Ising model on the strained kagome lattice, with J₁, J₂, J₃, J₄ and h

The infinite strained kagome lattice has sites (1,−1), (1,1) of type A and (2,0) of type B, repeated with periods (4,0) and (2,2), with metric R² = x² + 4y². Each site has a spin σ = ±1, and H = Σ J σᵢσⱼ − Σ h σᵢ, counting each pair once, with couplings labelled by symmetry class.

class | R² | example | pairs per site
1 | 4 | (−1,1) to (1,1), A–A | 2/3
2 | 5 | (1,1) to (2,0), A–B | 4/3
3 | 13 | (1,1) to (−2,0), A–B | 4/3
4 | 16 | (1,−1) to (1,1), A–A, no site at its midpoint | 2/3

Bound the ground-state energy per site, E₀, for (J₁, J₂, J₃, J₄, h) = (4, 1, 2, −1, 3), (2, −2, 2, 1, 5), (3, 2, 1, 2, 1) and (−4, 1, −1, 1, 1).

With spatial averages M = ⟨σ⟩ and C = ⟨σᵢσⱼ⟩, the energy per site is E = (2/3)J₁C₁ + (4/3)J₂C₂ + (4/3)J₃C₃ + (2/3)J₄C₄ − (2/3)hM_A − (1/3)hM_B. An inequality that holds in every state of a small cluster can be averaged over all the cluster's symmetry images. That makes it a linear constraint on these moments in any configuration, periodic or not. Below, a, b, c, … are the values on a cluster's sites, in order, and brackets give the classes of their pairs. Each step adds a constraint that the last optimum violates, and minimizes E again. The steps were picked from a wider search, with the final certificate known.

For (4, 1, 2, −1, 3), E = −2M_A − M_B + (8/3)C₁ + (4/3)C₂ + (8/3)C₃ − (2/3)C₄. Term by term, E ≥ −31/3 at the moments (M_A, M_B, C₁, C₂, C₃, C₄) = (1, 1, −1, −1, −1, 1).
On the pair a (−1,1), b (1,1) [types AA; in class 1], L₁ = ⟨(1−a)(1−b)⟩ = 1 − 2M_A + C₁ ≥ 0. It was −2 at the last optimum; now linear programming gives E ≥ −25/3 at (0, 1, −1, −1, −1, 1).
On (−2,0), (1,1) [types BA; in class 3], L₂ = ⟨(1−a)(1−b)⟩ = 1 − M_A − M_B + C₃ ≥ 0. It was −1; now E ≥ −22/3 at (0, 0, −1, −1, −1, 1).
On the triangle a (2,0), b (−1,1), c (1,1) [types BAA; bc in class 1; ac in 2; ab in 3], ⟨(a+b+c)²⟩ = 3 + 2C₁ + 2C₂ + 2C₃ ≥ 1, as the sum is odd, so L₃ = 1 + C₁ + C₂ + C₃ ≥ 0. It was −2; now E ≥ −14/3 at (0, 0, −1, 1, −1, 1).
On (−1,1), (1,1), (0,2) [types AAB; ab in 1; ac, bc in 2], (a+b−c)² ≥ 1 gives L₄ = 1 + C₁ − 2C₂ ≥ 0. It was −2; now E ≥ −13/3 at (0, 1, −1, 0, 0, 1).
The certificate is E + 13/3 = (7/12)L₁ + (5/6)L₂ + (11/6)L₃ + (1/4)L₄ + (1/6)(1 − M_B) + (2/3)(1 − C₄), in which no term is negative. From above, a search of periodic cells suggests σ = −1 only where x ≡ 1 mod 4 (6-site cell). Per cell 4 of 4, 4 of 8, 4 of 8 and 0 of 4 pairs are antiparallel, which matches the optimum, so E₀ = −13/3.
Relative to the ordering energy (a uniformly random configuration’s energy minus this one’s), 13/3, the gap went 138%, 92%, 69%, 7.7%, 0, and dropping one constraint reopens it to 23% (L₁), 26% (L₂), 69% (L₃) or 7.7% (L₄). For general couplings the multipliers are (2J₁ + 2J₂ − 6J₃ + 3h)/12 on L₁, (6J₃ + h − 2J₁ − 2J₂)/6 on L₂, (2J₁ + 2J₂ + 2J₃ − h)/6 on L₃, (2J₁ − 6J₂ + 2J₃ − h)/12 on L₄, (2J₁ + 2J₂ − 6J₃ + h)/6 on (1 − M_B) and −2J₄/3 on (1 − C₄). Varying J₃ alone, the proof holds for 7/6 ≤ J₃ ≤ 13/6. Above 13/6 the structure is beaten by σ = −1 only where x ≡ 0, 1, 2 mod 6 (9-site cell), with moments (1/3, −1/3, −1/3, 1/3, −1, 1).

For (2, −2, 2, 1, 5), E = −(10/3)M_A − (5/3)M_B + (4/3)C₁ − (8/3)C₂ + (8/3)C₃ + (2/3)C₄. With L₁ to L₄, E ≥ −19/3 at (1, −1, 1, 1, −1, −1).
On (1,−1), (−2,0), (1,1) [types ABA; ab, bc in 3; ac in 4], (a+b+c)² ≥ 1 gives L₅ = 1 + 2C₃ + C₄ ≥ 0. It was −2; now E ≥ −16/3 at (1, 0, 1, 1, 0, −1).
On (2,0), (1,1) [types BA; in class 2], L₆ = ⟨(1+a)(1−b)⟩ = 1 − M_A + M_B − C₂ ≥ 0. It was −1; now E ≥ −43/9 at (2/3, 1/3, 1/3, 2/3, 0, −1).
On (1,−1), (1,1) [types AA; in class 4], L₇ = ⟨(1−a)(1−b)⟩ = 1 − 2M_A + C₄ ≥ 0. It was −4/3; now E ≥ −13/3 at (1/2, 0, 0, 1/2, −1/2, 0).
The certificate is E + 13/3 = (1/6)L₁ + 2L₂ + (7/6)L₄ + (1/3)L₅ + (1/3)L₆ + (1/3)L₇. Take σ = −1 only where x − y ≡ 2 mod 8 (6-site cell). Per cell 2 of 4, 2 of 8, 6 of 8 and 2 of 4 pairs are antiparallel, which matches the optimum, so E₀ = −13/3.
Relative to the ordering energy, 13/3, the gap went 46%, 23%, 10%, 0, and dropping one constraint reopens it to 3.1% (L₁), 92% (L₂), 46% (L₄), 10% (L₅), 15% (L₆) or 10% (L₇). The simpler choice of σ = −1 only where x − y ≡ 0 mod 4 (3-site cell) has moments (0, 1, −1, 0, 0, −1), so the certificate's nonzero term is L₆ = 2, and it lies (1/3)·2 = 2/3 above the lower bound.

For (3, 2, 1, 2, 1), E = −(2/3)M_A − (1/3)M_B + 2C₁ + (8/3)C₂ + (4/3)C₃ + (4/3)C₄. With L₁ to L₇, E ≥ −5 at (0, 1, −1, −1, 1, −1).
On the sites of L₆, L₈ = ⟨(1−a)(1−b)⟩ = 1 − M_A − M_B + C₂ ≥ 0. It was −1; now E ≥ −14/3 at (0, 0, −1, −1, 1, −1).
On (1,−1), (2,0), (1,1) [types ABA; ab, bc in 2; ac in 4], (a+b+c)² ≥ 1 gives L₉ = 1 + 2C₂ + C₄ ≥ 0. It was −2; now E ≥ −11/3 at (0, 1, −1, 0, 0, −1).
The certificate is E + 11/3 = (1/3)L₁ + (4/3)L₃ + (2/3)L₉ + (1/3)(1 − M_B) + (1/3)(1 + C₁) + (2/3)(1 + C₄). Take σ = −1 only where x − y ≡ 0 mod 4 (3-site cell). Per cell 2 of 2, 2 of 4, 2 of 4 and 2 of 2 pairs are antiparallel, which matches the optimum, so E₀ = −11/3.
Relative to the ordering energy, 11/3, the gap went 36%, 27%, 0, and dropping one constraint reopens it to 27% (L₃) or 27% (L₉). Dropping just L₁ costs nothing. As C₂ = (1/2)L₉ − (1/2)(1 + C₄), any configuration within ε of E₀ has −(3/4)ε ≤ C₂ ≤ (3/4)ε.

For (−4, 1, −1, 1, 1), E = −(2/3)M_A − (1/3)M_B − (8/3)C₁ + (4/3)C₂ − (4/3)C₃ + (2/3)C₄. With L₁ to L₉, E ≥ −5 at (1, −1, 1, −1, 1, 1).
On the sites of L₃, (a−b+c)² ≥ 1 gives L₁₀ = 1 − C₁ + C₂ − C₃ ≥ 0. It was −2; now E ≥ −11/3 at (0, 1, 1, 0, 0, −1).
The certificate is E + 11/3 = (1/3)L₇ + (4/3)L₁₀ + (1/3)(1 − M_B) + (4/3)(1 − C₁) + (1/3)(1 + C₄). Take σ = −1 only where y ≡ 1 mod 4 (6-site cell). Per cell 0 of 4, 4 of 8, 4 of 8 and 4 of 4 pairs are antiparallel, which matches the optimum, so E₀ = −11/3.
Relative to the ordering energy, 11/3, the gap went 36%, 0, and dropping one constraint reopens it to 18% (L₇) or 36% (L₁₀). For general couplings the multipliers are h/3 on L₇, (2J₂ + 2J₃)/3 on L₉, −4J₃/3 on L₁₀, h/3 on (1 − M_B), (4J₃ − 2J₁)/3 on (1 − C₁) and (2J₄ − 2J₂ − 2J₃ − h)/3 on (1 + C₄). Varying h alone, the proof holds for 0 ≤ h ≤ 2. Above 2 the structure is beaten by σ = +1 everywhere, with moments (1, 1, 1, 1, 1, 1).

The searches whose results were kept took 0.5 s.